Certifying the spin gap of the cation of maleic anhydride in the Hubbard model

The neutral parent is C₄H₂O₃, with the SMILES O=C1C=CC(=O)O1. Its seven heavy atoms, numbered in that order, have one π orbital each, and the seven bonds are 1–2–3–4–5–6, 2–7 and 5–7. The Hamiltonian is H = −t Σ hᵢⱼ + Σ εᵢnᵢ + U Σ nᵢ↑nᵢ↓, where hᵢⱼ = Σσ (c†ᵢσ cⱼσ + h.c.) hops along a bond. Here t = 1 and U = 2, so energies are in units of t. The site energy εᵢ is −1 on oxygens 1 and 6, −3 on oxygen 7, and 0 elsewhere.

For seven π electrons in this finite lattice model, E(S) is the lowest energy with total spin S. Which spin lies lowest, and by how much?

Bounds are rounded outwards (lower ones down, upper ones up, after a tiny safety margin that can shift even round values). Gaps and percentages come from the rounded numbers.

The Hückel levels are −3.681, −1.732, −1.642, −1, 0, 1.323 and 1.732, so seven free electrons leave an open shell, with one in the orbital at −1. Atom by atom, the frontier orbital is (0.50, 0, −0.50, −0.50, 0, 0.50, 0) at −1.

S | multiplets | free electrons | E(S) ≤ (numerical eigenvector)
1/2 | 784 | −15.11 | −11.649
3/2 | 392 | −13.47 | −10.640
5/2 | 48 | −10.41 | −8.549
7/2 | 1 | −5.00 | −4.999

The trial states suggest Δ = E(3/2) − E(1/2) ≈ 1.009, but a positive lower bound on Δ needs a lower bound on E(3/2) above −11.649. We minimize ⟨H⟩ over moments for which ⟨A†B⟩ is a positive semidefinite matrix, and verify the dual solution in interval arithmetic. The sector enters as ⟨A†Z⟩ = 0 for Z = Σnᵢ − 7 and the total Sᶻ − S and S⁺, which annihilate a multiplet's top state. Moments are averaged over the symmetry (1↔6, 2↔5, 3↔4). Rung 0 draws A and B from 1, cᵢσ, nᵢ, nᵢ↑nᵢ↓, cᵢ↑cᵢ↓ and the spins Sᵢ, and each later rung adds a family, all together with adjoints, spin-rotated images and i ↔ j.

rung | added | moments | seconds | E(1/2) ≥ | E(3/2) ≥ | Δ ≥ | Δ ≤
0 | – | 159 and 159 | 0.2 | −13.525 | −12.195 | −0.546 | 2.885
1 | nᵢ↓cᵢ↑ on the 7 atoms | 225 and 225 | 0.3 | −11.941 | −10.942 | 0.707 | 1.301
2 | Sᶻᵢcⱼ↑ + S⁻ᵢcⱼ↓ on the 7 bonds | 460 and 460 | 0.8 | −11.763 | −10.764 | 0.885 | 1.123
3 | Sᶻᵢcₖ↑ + S⁻ᵢcₖ↓ on the 9 pairs i, k two bonds apart | 975 and 975 | 4.3 | −11.718 | −10.729 | 0.920 | 1.078
4 | c†c and cc on all 21 pairs (the D, Q and G conditions) | 1631 and 1631 | 23 | −11.677 | −10.652 | 0.997 | 1.037
5 | nᵢcⱼ↑ on the 7 bonds | 2019 and 2019 | 36 | −11.675 | −10.650 | 0.999 | 1.035
6 | c†ⱼ↓cᵢ↑cᵢ↓ on the 7 bonds | 2504 and 2504 | 55 | −11.666 | −10.647 | 1.002 | 1.026

Rung 1 is the first to prove Δ > 0, and the last bracket is 2.4% as wide as the expected gap. For the other spins, rung 0 without the condition on S⁺ gives E(S) ≥ −9.254 for all S ≥ 5/2. So the ground state is a doublet, and these bounds put every other spin at least 1.002 higher. Here the sectors are small enough for verified Cholesky factorizations of H − E. With the numerical eigenvectors they give −11.6495 ≤ E(1/2) ≤ −11.6494 and −10.6402 ≤ E(3/2) ≤ −10.6401, so 1.0092 ≤ Δ ≤ 1.0094. The differences of each rung's two lower bounds, 0.999, 0.999, 0.989, 1.025, 1.025 and 1.019 from rung 1 on, are only estimates. At rung 5, a rotation-invariant mixture with only ⟨S²⟩ ≥ 15/4 has 881 moments and gives E(3/2) ≥ −10.777, a loss of 0.127. Keeping Sᶻ = 3/2 but dropping the condition on S⁺ gives −10.650, with no loss at these digits.

Some uncertified moments at rung 6, beside the symmetry-averaged trial states', are:

moment | S = 1/2, optimum | S = 1/2, trial | S = 3/2, optimum | S = 3/2, trial
⟨Sᶻ₁⟩ | 0.227 | 0.229 | 0.346 | 0.345
⟨Sᶻ₂⟩ | −0.040 | −0.040 | 0.016 | 0.012
⟨Sᶻ₃⟩ | 0.056 | 0.054 | 0.325 | 0.330
⟨Sᶻ₇⟩ | 0.012 | 0.013 | 0.126 | 0.128
⟨h₁₂⟩ | 1.276 | 1.282 | 0.978 | 0.988
⟨h₂₃⟩ | 0.890 | 0.886 | 0.988 | 0.988
⟨h₂₇⟩ | 0.796 | 0.793 | 0.948 | 0.950
⟨h₃₄⟩ | 1.339 | 1.357 | 0.377 | 0.358
electrons per orbital at −1.732 | 1.885 | 1.890 | 1.884 | 1.900
electrons per orbital at −1.642 | 1.820 | 1.823 | 1.026 | 1.013
electrons per orbital at −1.000 | 1.112 | 1.117 | 1.006 | 1.002
electrons per orbital at 0.000 | 0.124 | 0.114 | 1.015 | 1.017
electrons per orbital at 1.323 | 0.038 | 0.036 | 0.052 | 0.050